Weighted clusters for the spin-1/2 XXZ model on the pendant-spin rutile net, J = (1, 1, 1, 1), Δ = 1.5

Spins 1/2 sit on the infinite rutile net with one extra site hanging from every site. Its 3D cell has twelve sites (A1, A2, B1 to B4, C1, C2, D1 to D4), and B1(1,−1,0) is B1 shifted by (1,−1,0) cells. Each cell's 18 bonds form four symmetry classes:
class 1, J₁ = 1: A1–B3, A1–B4, A2–B1(1,−1,0), A2–B2 (making three-site paths)
class 2, J₂ = 1: A1–B1, A1–B1(0,0,−1), A1–B2, A1–B2(0,0,−1), A2–B3(0,−1,0), A2–B3(0,−1,1), A2–B4(1,0,0), A2–B4(1,0,1) (making one-dimensional strands)
class 3, J₃ = 1: A1–C1, A2–C2 (to the pendant sites, making dimers)
class 4, J₄ = 1: B1–D1, B2–D2, B3–D3, B4–D4 (to the pendant sites, making dimers)
H = Σ J (SˣᵢSˣⱼ + SʸᵢSʸⱼ + Δ SᶻᵢSᶻⱼ) counts each bond once, with Δ = 1.5 and ħ = 1. Bound the ground-state energy per site, e.

Bounds are rounded outwards (lower ones down, upper ones up). Unless stated otherwise, gaps and percentages come from the printed numbers.

Let t₁, t₂, t₃, t₄ be the means of ⟨SˣSˣ + SʸSʸ⟩ over each class and z₁, z₂, z₃, z₄ those of ⟨SᶻSᶻ⟩ over each class. Then e = (1/3)t₁ + (2/3)t₂ + (1/6)t₃ + (1/3)t₄ + 0.5 z₁ + z₂ + 0.25 z₃ + 0.5 z₄. One bond splits by its total Sᶻ, with levels −0.875, 0.125, 0.375. Term by term, e ≥ −(3/2) × 0.875 = −1.3125.

Any state bounds e from above. These repeat a unit along the given cell vectors, perhaps with commuting or disjoint gates on top, so that interval arithmetic can evaluate them on the infinite lattice.
optimized unit | repeated by | e ≤
twelve unentangled spins | (1,0,0) (0,1,0) (0,0,1) | −0.5625 + 10⁻⁶
twelve spins with 18 commuting gates exp(−iθSᶻSᶻ), one a bond, in local axes | (1,0,0) (0,1,0) (0,0,1) | −0.6405
two 12-site clusters | (1,0,0) (0,1,1) (0,1,−1) | −0.6260
one 16-site and one 8-site cluster joined by three 4-site gates | (1,0,0) (0,1,0) (0,0,2) | −0.6403

For Anderson's cluster bound, spread one cell's total couplings, 4 for t₁, 8 for t₂, 2 for t₃, 4 for t₄, 6 for z₁, 12 for z₂, 3 for z₃ and 6 for z₄, over the matching terms in a cluster, to make an operator W. Averaged over its symmetry copies, ⟨W⟩ = 12e in the ground state, so e ≥ λ/12 for its lowest eigenvalue λ. The weights can be tuned, and other terms added with weights that cancel over equivalent places, since neither changes that average. These are five of 38 clusters tried with tuned weights, each the best trade-off of bound and simplicity in its size range, except IV, picked as a weaker contrast:
I, a class-2 bond with six of its nine neighbours: A1, B1, B2, A1(0,0,1), C1, D1, B1(0,0,−1), A2(−1,1,0)
II, a class-2 bond with eight of its nine neighbours: A1, B1, B2, A1(0,0,1), C1, D1, B1(0,0,−1), A2(−1,1,0), B3, B4
III, a class-2 bond with its nine neighbours and one further site: A1, B1, B2, A1(0,0,1), C1, D1, B1(0,0,−1), A2(−1,1,0), B3, B4, B2(0,0,−1), C2(−1,1,0)
IV, a class-2 square with eight of its 14 neighbours: A1, B1, A1(0,0,1), B2, D1, D2, C1, C1(0,0,1), B3, B4, B3(0,0,1), B4(0,0,1)
V, a class-2 bond with its nine neighbours and three further sites: A1, B1, B2, A1(0,0,1), C1, D1, B1(0,0,−1), A2(−1,1,0), B3, B4, B2(0,0,−1), A1(0,0,−1), D2, C2(−1,1,0)

The table has certified lower bounds on e, with the number of free weights in brackets. The gap is from a row's best bound to the best trial state's energy, relative to that energy's magnitude, 0.6405.
cluster | sites | bonds by class | equal weights | tuned weights | added pair terms | added four-site terms | gap | seconds
I | 8 | 1+5+1+1 | −0.7494 | −0.6943 (8) | −0.6925 (16) | −0.6908 (97) | 7.9% | 0.9
II | 10 | 3+5+1+1 | −0.7254 | −0.6717 (10) | −0.6676 (24) | not run | 4.2% | 0.9
III | 12 | 3+6+2+1 | −0.7438 | −0.6630 (14) | −0.6510 (44) | not run | 1.6% | 6
IV | 12 | 4+4+2+2 | −0.6894 | none free | none free | not run | 7.6% | 0.4
V | 14 | 3+8+2+2 | −0.7323 | −0.6614 (20) | −0.6495 (76) | not run | 1.4% | 45
On V, tuned weights close 77% of the gap from −0.7323 and added pair terms 13%. The 10 sites of II beat the 12 of IV by 0.0218.

Number the sites of II from 1 to 10. Each row's terms share its weight evenly.
for | terms | equal weight | mean in a ground state of that W | tuned weight
t₁ | 1–9, 1–10 | 8/3 | −0.110 | 2.3
t₁ | 2–8 | 4/3 | −0.089 | 1.7
t₂ | 1–2 | 1.6 | −0.060 | 2.7
t₂ | 1–3 | 1.6 | −0.097 | 1.2
t₂ | 1–7 | 1.6 | −0.137 | 1.6
t₂ | 2–4 | 1.6 | −0.085 | 2.1
t₂ | 3–4 | 1.6 | −0.348 | 0.4
t₃ | 1–5 | 2 | −0.181 | 2
t₄ | 2–6 | 4 | −0.393 | 4
z₁ | 1–9, 1–10 | 4 | −0.205 | 2
z₁ | 2–8 | 2 | −0.140 | 4
z₂ | 1–2 | 2.4 | −0.121 | 8.4
z₂ | 1–3 | 2.4 | −0.153 | 2.3
z₂ | 1–7 | 2.4 | −0.209 | 0.3
z₂ | 2–4 | 2.4 | −0.117 | 2.7
z₂ | 3–4 | 2.4 | −0.239 | −1.7
z₃ | 1–5 | 3 | −0.217 | 3
z₄ | 2–6 | 6 | −0.238 | 6
Equal weights let t₂ be −0.348 on 3–4 but −0.060 on the equivalent 1–2. Tuning gives these two terms the weights 0.40 and 2.7, and both means become −0.125 in a mixture of the tuned W's lowest states. For total Sᶻ = 0, 1, 2, 3, 4, W's lowest levels are −8.0636, −8.0601, −7.8434, −7.4231, −4.9589, and no other sector goes below the least of them. With these rounded weights, interval Cholesky factorization proves W ≥ −8.0637, so e ≥ −0.6720. The table's −0.6717 comes from a separate certificate, with the weights tuned to seven decimals.

That optimum still tells apart operators that the lattice makes equivalent. Added terms equalize the sets (a), (b) and (c) in turn, each the best of up to four tried, using five of the 14 further free weights.
set | added terms | mean just before its turn | weight
(a) | Sᶻ₂Sᶻ₉, Sᶻ₂Sᶻ₁₀ | 0.175 | −3.5
(a) | Sᶻ₃Sᶻ₉, Sᶻ₃Sᶻ₁₀ | 0.187 | 1.4
(a) | Sᶻ₇Sᶻ₉, Sᶻ₇Sᶻ₁₀ | 0.191 | 2.1
(b) | SˣSˣ + SʸSʸ on 2–9, 2–10 | 0.039 | −0.7
(b) | SˣSˣ + SʸSʸ on 3–9, 3–10 | 0.062 | 0.2
(b) | SˣSˣ + SʸSʸ on 7–9, 7–10 | 0.063 | 0.5
(c) | Sᶻ₄Sᶻ₉, Sᶻ₄Sᶻ₁₀ | −0.211 | −0.9
(c) | Sᶻ₇Sᶻ₈ | −0.192 | 0.9
The 18 earlier weights are now 2.3, 1.7, 3.1, 1.3, 1.4, 2.2, 0, 2, 4, 2.6, 3.4, 6.8, 2.2, 1.7, 1.7, −0.4, 3, 6. With this rounding, W ≥ −8.0247, so e ≥ −0.6688, a gain of 0.0032. With unrounded weights, the three steps bring 50%, 21% and 29% of the gain. The table's −0.6676 comes from a separate certificate, with all 24 free weights tuned to seven decimals.

The best lower bound is the table's entry for V with added pair terms, whose certificate isn't printed. So −0.6495 ≤ e ≤ −0.6405, which is 0.0780 to 0.0870 below the unentangled state's −0.5625. Quantum Monte Carlo on 1152 sites at temperature 1/40 gives an uncertified −0.6441 ± 0.0001, 60% of the way from the lower bound to the upper.
uncertified mean | optimum of cluster V | best trial state | difference × coefficient in e
t₁ | −0.0903 | −0.0625 | 0.0093
t₂ | −0.0867 | −0.0625 | 0.0161
t₃ | −0.1332 | −0.1085 | 0.0041
t₄ | −0.2299 | −0.1976 | 0.0108
z₁ | −0.1937 | −0.2090 | −0.0077
z₂ | −0.1923 | −0.2090 | −0.0167
z₃ | −0.2235 | −0.2363 | −0.0032
z₄ | −0.2354 | −0.2430 | −0.0038
The last column adds up to 0.0089, which differs from cluster V's gap of 0.0090 owing to rounding.

Retuning cluster III, without added terms, at other values of Δ gives these bounds, beside some of its uncertified means:
Δ | e ≥ | z₁ | z₂ | z₃ | z₄
0 | −0.4306 | −0.03 | −0.03 | −0.05 | −0.11
0.5 | −0.4746 | −0.04 | −0.05 | −0.07 | −0.13
1 | −0.5405 | −0.10 | −0.10 | −0.14 | −0.18
2 | −0.8224 | −0.22 | −0.21 | −0.23 | −0.24
2.5 | −0.9944 | −0.23 | −0.23 | −0.24 | −0.24
3.5 | −1.3526 | −0.24 | −0.24 | −0.24 | −0.25
Used as a trial state at another Δ, the original ground state has energy e + ((1/3)z₁ + (2/3)z₂ + (1/6)z₃ + (1/3)z₄)(Δ − 1.5), which can't be below that row's bound. Since e ≤ −0.6405, Δ = 2.5 gives (1/3)z₁ + (2/3)z₂ + (1/6)z₃ + (1/3)z₄ ≥ (−0.9944 + 0.6405)/1 ≥ −0.354 and Δ = 1 gives (1/3)z₁ + (2/3)z₂ + (1/6)z₃ + (1/3)z₄ ≤ (−0.5405 + 0.6405)/(−0.5) ≤ −0.200.